Bound states of a network with four attractive vertices and three leads

The wires are AB, AE, BD, CF, DG of length 1; BC, CE, FH of length 2. Half-infinite leads start at B, C and D. A continuous ψ has the energy ∫ψ′² + Σαψ(vertex)², with α = −3 at D; α = −2 at A, F and G; α = 0 at B, C and H; α = 2 at E. Count the levels λ = −κ² below the continuum, and bound them.

Bounds on λ and κ are rounded outwards (lower ones down, upper ones up), and for the supersolution κ coth κℓ is rounded down and κ/sinh κℓ up. Percentages and factors come from the printed bounds, and are rounded up.

For given vertex values, named after the vertices, the least energy is approached with ψ linear on the wires and nearly constant on the leads:

5B²/2 + 2C² − D² + 7E²/2 − F²/2 − G² + H²/2 − 2AB − 2AE − BC − 2BD − CE − 2CF − 2DG − FH
= −(G + D)² + (1/2)(H − F)² − (F + C)² + 3(C − B/6 − E/6)² + (41/12)(E − 12A/41 − B/41)² − (12/41)(A + 7B/2)² + 6(B − D/6)² − (1/6)D².

With four negative squares, there are exactly four negative levels.

Cutting every wire at its midpoint lowers all levels, and forcing ψ = 0 at a vertex's neighbours raises the lowest. Either way, each attractive vertex is left at the centre of a star, whose κ solves one equation.

vertex | cut star | pinned star
A | κ[2 tanh(κ/2)] = 2, κ ≤ 1.544 | unbound: Σ1/ℓ = 2 ≥ 2
D | κ[1 + 2 tanh(κ/2)] = 3, κ ≤ 1.371 | κ[1 + 2 coth(κ)] = 3, κ ≥ 0.691
F | κ[tanh(κ/2) + tanh(κ)] = 2, κ ≤ 1.362 | κ[coth(κ) + coth(2κ)] = 2, κ ≥ 0.742
G | κ[tanh(κ/2)] = 2, κ ≤ 2.4 | κ[coth(κ)] = 2, κ ≥ 1.91

So −5.76 ≤ λ₁ ≤ −3.64.

For given vertex values, the least energy plus κ²∫ψ² is a quadratic form. Its matrix Q has the diagonal α + κ×(leads) + Σκ coth κℓ and the off-diagonals −κ/sinh κℓ. At κ = 2.03, (κ coth κℓ, κ/sinh κℓ) is (2.101, 0.543) for ℓ = 1; (2.031, 0.071) for ℓ = 2. Rounded down and applied to (1, 1, 1, 4, 1, 1, 22, 1), Q gives

A: 2.202×1 − 0.543×(1 + 1) = 1.116
B: 8.263×1 − 0.543×(1 + 4) − 0.071×1 = 5.477
C: 8.193×1 − 0.071×(1 + 1) − 0.543×1 = 7.508
D: 3.232×4 − 0.543×(1 + 22) = 0.439
E: 6.132×1 − 0.543×1 − 0.071×1 = 5.518
F: 2.132×1 − 0.543×1 − 0.071×1 = 1.518
G: 0.101×22 − 0.543×4 = 0.05
H: 2.031×1 − 0.071×1 = 1.96

Such a positive vector with no negative row (a supersolution) makes Q positive semidefinite, so λ₁ ≥ −4.1209. In general Q has one negative pivot for each level below −κ². Take the pivots from A to H.

At κ = 2.022 they are 2.19, 8.10, 8.16, 3.17, 5.98, 2.08, 0.00057, 2.02, and at 2.021 the negative one is G's −0.00050, so −4.0885 ≤ λ₁ ≤ −4.0844.
At κ = 0.945 they are 0.563, 3.17, 4.18, 0.270, 1.83, 0.084, −4.46, 0.012, and at 0.944 the negative ones are G's −4.5 and H's −0.011, so −0.8931 ≤ λ₂ ≤ −0.8911.
At κ = 0.818 they are 0.427, 2.25, 3.75, −0.117, 5.63, −0.110, 0.154, 0.070, and at 0.817 the negative ones are D's −0.12, F's −0.11 and H's −0.52, so −0.6692 ≤ λ₃ ≤ −0.6674.
At κ = 0.143 they are 0.014, −70.3, 2.18, −0.829, 7.58, −0.935, 0.00068, 0.772, and at 0.142 the negative ones are B's −71, D's −0.83, F's −0.94 and G's −0.00062, so −0.02045 ≤ λ₄ ≤ −0.02016.

Against those upper bounds, κ² of the deepest cut stars overstates the binding energies by at most 42%, a factor of 2.7, a factor of 2.9 and a factor of 93, and the supersolution, with κ set just above the numerical ground state's, overstates the first by at most 0.90%.

With R the inverse of the zero-energy form's matrix, changing one α by −1/Rᵥᵥ makes that form singular, and a level passes through zero.

vertex | α | Rᵥᵥ | the count becomes
A | −2 | −41/12 | 3 for α ≥ −70/41 ≈ −1.71
B | 0 | 0 | 4 for every α
C | 0 | 1/3 | 5 for α < −3
D | −3 | −6 | 3 for α ≥ −17/6 ≈ −2.83
E | 2 | 0 | 4 for every α
F | −2 | −2/3 | 3 for α ≥ −1/2
G | −2 | −7 | 3 for α ≥ −13/7 ≈ −1.86
H | 0 | 4/3 | 5 for α < −3/4